O(8) quantum rotors on the dimerized chain

Each site of the infinite dimerized chain (odd and even bonds alternate) has a unit vector n with 8 components, whose squared angular momentum L² has levels l(l + 6). A site has 1 odd bond and 1 even bond.
H = ½ Σ L_i² − 12 Σ_odd n_i·n_j − 3 Σ_even n_i·n_j.
Bound the ground-state energy per site, e.

Bounds are rounded outwards (lower ones down, upper ones up). Gaps come from the printed bounds.

Write the coupling as −(15/2)n·γn, where the matrix γ has 0.8 on odd bonds and 0.2 on even bonds. Then −1 ≤ γ ≤ 1, and dropping L² gives e ≥ −15/2. Next give each bond the share |γ_ij| of its ends' kinetic energy. Its ground state is rotation invariant, and there it is |γ_ij| times the pendulum L² − 15 cos θ, with cos θ = n_i·n_j, which is tridiagonal on the zonal harmonics C_l, since cos θ C_l = ((l + 6)C_(l+1) + l C_(l−1))/(2l + 6). Its off-diagonal entries are negative, so putting any positive numbers in place of the C_l bounds it by the least ratio of a row's value to its C_l. Successive ratios C_l/C_(l−1) = 0.228, 0.168, 0.13, 0.132, 1, 1, … give at least −3.429. The shares add up to ½ per site, so e ≥ −1.715.

Completing a square gives L_i² ≥ div F_i − F_i² for any tangent field F_i. For a matrix B = b(γ), let F_i be the part of (Bn)_i tangent to the sphere, and s = n_i·(Bn)_i. Then L_i² ≥ 7(B_ii − s) + s² − (Bn)_i², and s² − 7s ≥ −49/4. What is left of H is a quadratic form in unit vectors, which its extreme eigenvalue bounds, so
e ≥ (7/2) tr b − 49/8 − ½ max(b² + 15γ),
with the trace taken per site and the maximum over −1 ≤ γ ≤ 1. Closed walks, with steps u = 0.8 and v = 0.2, give tr γ² = u² + v² = 0.68, tr γ⁴ = u⁴ + 4u²v² + v⁴ = 0.5136 and tr γ⁶ = u⁶ + 9u⁴v² + 9u²v⁴ + v⁶ = 0.41888, while tr γ = tr γ³ = tr γ⁵ = 0.
b = 4.24 − 1.77γ has tr b = 4.24 and b² + 15γ = 17.9776 − 0.0096γ + 3.1329γ² ≤ 21.121, so e ≥ −1.846.
b = 4.43 − 1.82γ − 0.34γ² has tr b = 4.1988 and b² + 15γ = 19.6249 − 1.1252γ + 0.3γ² + 1.2376γ³ + 0.1156γ⁴ ≤ 20.165, so e ≥ −1.512.
b = 4.44 − 1.69γ − 0.41γ² − 0.17γ³ has tr b = 4.1612 and b² + 15γ = 19.7136 − 0.0072γ − 0.7847γ² − 0.1238γ³ + 0.7427γ⁴ + 0.1394γ⁵ + 0.0289γ⁶ ≤ 19.714, so e ≥ −1.418.
The spherical model's b = √(19.15 − 15γ) has tr b ≥ 4.10118 by Gauss quadrature, so e ≥ −1.346.

From above, independent rotors with |ψ|² = exp(κ cos θ) have ⟨cos θ⟩ = m(κ) = I₄(κ)/I₃(κ) and energy (7/8)κm − (15/2)m². At κ = 1.7, m = 0.2053 and e ≤ −0.010. Let h = 15γn. The Jastrow state |ψ|² = exp(½β Σ n·h) has, by parts, the energy ((7/8)β − ½)⟨n·h⟩. Take β = 0.26. Its bonds are independent, so ⟨n·h⟩ = 12m(3.12) + 3m(0.78) ≥ 4.495, and e ≤ −1.224.

The table collects the lower bounds, by the degree of b. Gaps to −1.224 are relative to the best trial state's |e|, 1.224.
method | e ≥ | gap | seconds
single bonds | −1.715 | 40% | –
degree 1 | −1.846 | 51% | 0.004
degree 2 | −1.512 | 24% | 0.005
degree 3 | −1.418 | 16% | 0.006
degree 5 | −1.349 | 10% | 0.02
degree 8 | −1.346 | 10% | 0.03
square root | −1.346 | 10% | 0.1
So −1.346 ≤ e ≤ −1.224. Second-order perturbation theory gives −(1/2 × 144 + 1/2 × 9)/56 ≈ −1.366, below the proved floor. Spin waves give −15/2 + 7/2 × 3.353 ≈ 4.24, above a trial state.

With N components, the coupling scaled as N(N − 1), and the better lower bound's gap relative to the size of the upper bound:
N | factor | e ≥ (bonds) | e ≥ (square root) | e ≤ | state | gap
2 | 1/28 | −0.0647 | −0.0718 | −0.0452 | Jastrow | 43%
3 | 3/28 | −0.190 | −0.177 | −0.134 | Jastrow | 32%
5 | 5/14 | −0.623 | −0.516 | −0.441 | Jastrow | 17%
9 | 9/7 | −2.200 | −1.710 | −1.571 | Jastrow | 8.8%
16 | 30/7 | −7.269 | −5.462 | −5.206 | Jastrow | 4.9%
32 | 124/7 | −29.82 | −21.99 | −21.42 | Jastrow | 2.7%